Temple's inequality by Wick ordering in two dimensions

(a) A particle in two dimensions has H = −∇² + V with V = x⁴/2 + y⁴/5 − x²y/4 − xy²/5 + 4x² (ħ²/2m = 1). E₀ is its lowest energy. Enclose E₀ from the mean and variance of H in a Gaussian.
(b) As in (a), with V = x⁴/2 + y⁴/5 − x²y − xy²/5 + 4x².

Bounds are rounded outwards (lower ones down, upper ones up), and energy variances are rounded up. Gaps and percentages come from the rounded numbers as printed.

(a) The ground state is unchanged by every reversal of coordinates that keeps V; let E₁ be the next such level. With V₀ = 49x²/16 + 9y²/16,
  V − V₀ = (1/2)(x² − y²/4 + 7/16)² + (27/160)(y² − 16x/27 − 145/108)² + (1/4)(xy − x/2)² + (817/2160)(x − 290/817)² − 23401/52288
V₀'s first such excited state is the one that grows as y times its Gaussian, at 7/4 + 3/4 + 3/2 = 4, so E₁ ≥ 4 − 23401/52288 > 7/2 = ρ. If E₁ ≥ ρ, then (H − E₀)(H − ρ) ≥ 0, so a state of mean energy η < ρ and variance σ² gives Temple's bounds η − σ²/(ρ − η) ≤ E₀ ≤ η.

If a Gaussian φ² gives x the variance α, the Wick powers :x²: = x² − α, :x³: = x³ − 3αx and :x⁴: = x⁴ − 6αx² + 3α² are orthogonal, with ⟨(:xⁿ:)²⟩ = n!αⁿ. Mixed powers are their products. In them, the constant term of Hφ/φ is η and the rest gives σ².

Take φ = e^(−x² − y²/2), with variances (1/4, 1/2). Then
  Hφ/φ = x⁴/2 + y⁴/5 − x²y/4 − xy²/5 − y² + 3
    = (1/2):x⁴: + (1/5):y⁴: − (1/4):x²y: − (1/5):xy²: + (3/4):x²: − (2/5):y²: − (1/10):x: − (1/16):y: + 439/160
  σ² = (1/2)²(3/32) + (1/5)²(3/2) + (1/4)²(1/16) + (1/5)²(1/8) + (3/4)²(1/8) + (2/5)²(1/2) + (1/10)²(1/4) + (1/16)²(1/2) ≤ 0.248
with 32% of that from :y²:. So η = 439/160 and E₀ ≥ 439/160 − 0.248/(7/2 − 439/160) > 2.415.

Take φ = e^(−21x²/20 − 9y²/20), with variances (5/21, 5/9). Then
  Hφ/φ = x⁴/2 + y⁴/5 − x²y/4 − xy²/5 − 41x²/100 − 81y²/100 + 3
    = (1/2):x⁴: + (1/5):y⁴: − (1/4):x²y: − (1/5):xy²: + (213/700):x²: − (43/300):y²: − (1/9):x: − (5/84):y: + 3602/1323
  σ² = (1/2)²(5000/64827) + (1/5)²(5000/2187) + (1/4)²(250/3969) + (1/5)²(250/1701) + (213/700)²(50/441) + (43/300)²(50/81) + (1/9)²(5/21) + (5/84)²(5/9) ≤ 0.149
with 61% of that from :y⁴:. So η = 3602/1323 and E₀ ≥ 3602/1323 − 0.149/(7/2 − 3602/1323) > 2.530.

So 2.530 ≤ E₀ ≤ 2.723, a gap of 7.1% of the zero-point energy. Numerically (uncertified) E₀ ≈ 2.7022. On the same scale the lower bounds 2.415 and 2.530 miss it by 11% and 6.4%, and the upper bounds 2.744 and 2.723 by 1.5% and 0.77%.

(b) With V₀ = 25x²/9 + 4y²/9,
  V − V₀ = (1/2)(x² − y²/3 + 2/9)² + (13/90)(y² − 9x/13 − 50/39)² + (1/3)(xy − 3x/2)² + (47/260)(x − 100/141)² − 448/1269
V₀'s first such excited state is the one that grows as y times its Gaussian, at 5/3 + 2/3 + 4/3 = 11/3, so E₁ ≥ 11/3 − 448/1269 > 33/10 = ρ.

Take φ = e^(−x² − y²/2), with variances (1/4, 1/2). Then
  Hφ/φ = x⁴/2 + y⁴/5 − x²y − xy²/5 − y² + 3
    = (1/2):x⁴: + (1/5):y⁴: − :x²y: − (1/5):xy²: + (3/4):x²: − (2/5):y²: − (1/10):x: − (1/4):y: + 439/160
  σ² = (1/2)²(3/32) + (1/5)²(3/2) + (1/16) + (1/5)²(1/8) + (3/4)²(1/8) + (2/5)²(1/2) + (1/10)²(1/4) + (1/4)²(1/2) ≤ 0.335
with 24% of that from :y²:. So η = 439/160 and E₀ ≥ 439/160 − 0.335/(33/10 − 439/160) = 6099/2848 > 2.14.

Take φ = e^(−9x²/8 − y²/2), with variances (2/9, 1/2). Then
  Hφ/φ = x⁴/2 + y⁴/5 − x²y − xy²/5 − 17x²/16 − y² + 13/4
    = (1/2):x⁴: + (1/5):y⁴: − :x²y: − (1/5):xy²: − (19/48):x²: − (2/5):y²: − (1/10):x: − (2/9):y: + 2957/1080
  σ² = (1/2)²(128/2187) + (1/5)²(3/2) + (4/81) + (1/5)²(1/9) + (19/48)²(8/81) + (2/5)²(1/2) + (1/10)²(2/9) + (2/9)²(1/2) ≤ 0.251
with 32% of that from :y²:. So η = 2957/1080 and E₀ ≥ 2957/1080 − 0.251/(33/10 − 2957/1080) > 2.29.

So 2.29 ≤ E₀ ≤ 2.74, a gap of 17% of the zero-point energy. Numerically (uncertified) E₀ ≈ 2.676. On the same scale the lower bounds 2.14 and 2.29 miss it by 20% and 14%, and the upper bounds 2.75 and 2.74 by 2.8% and 2.4%.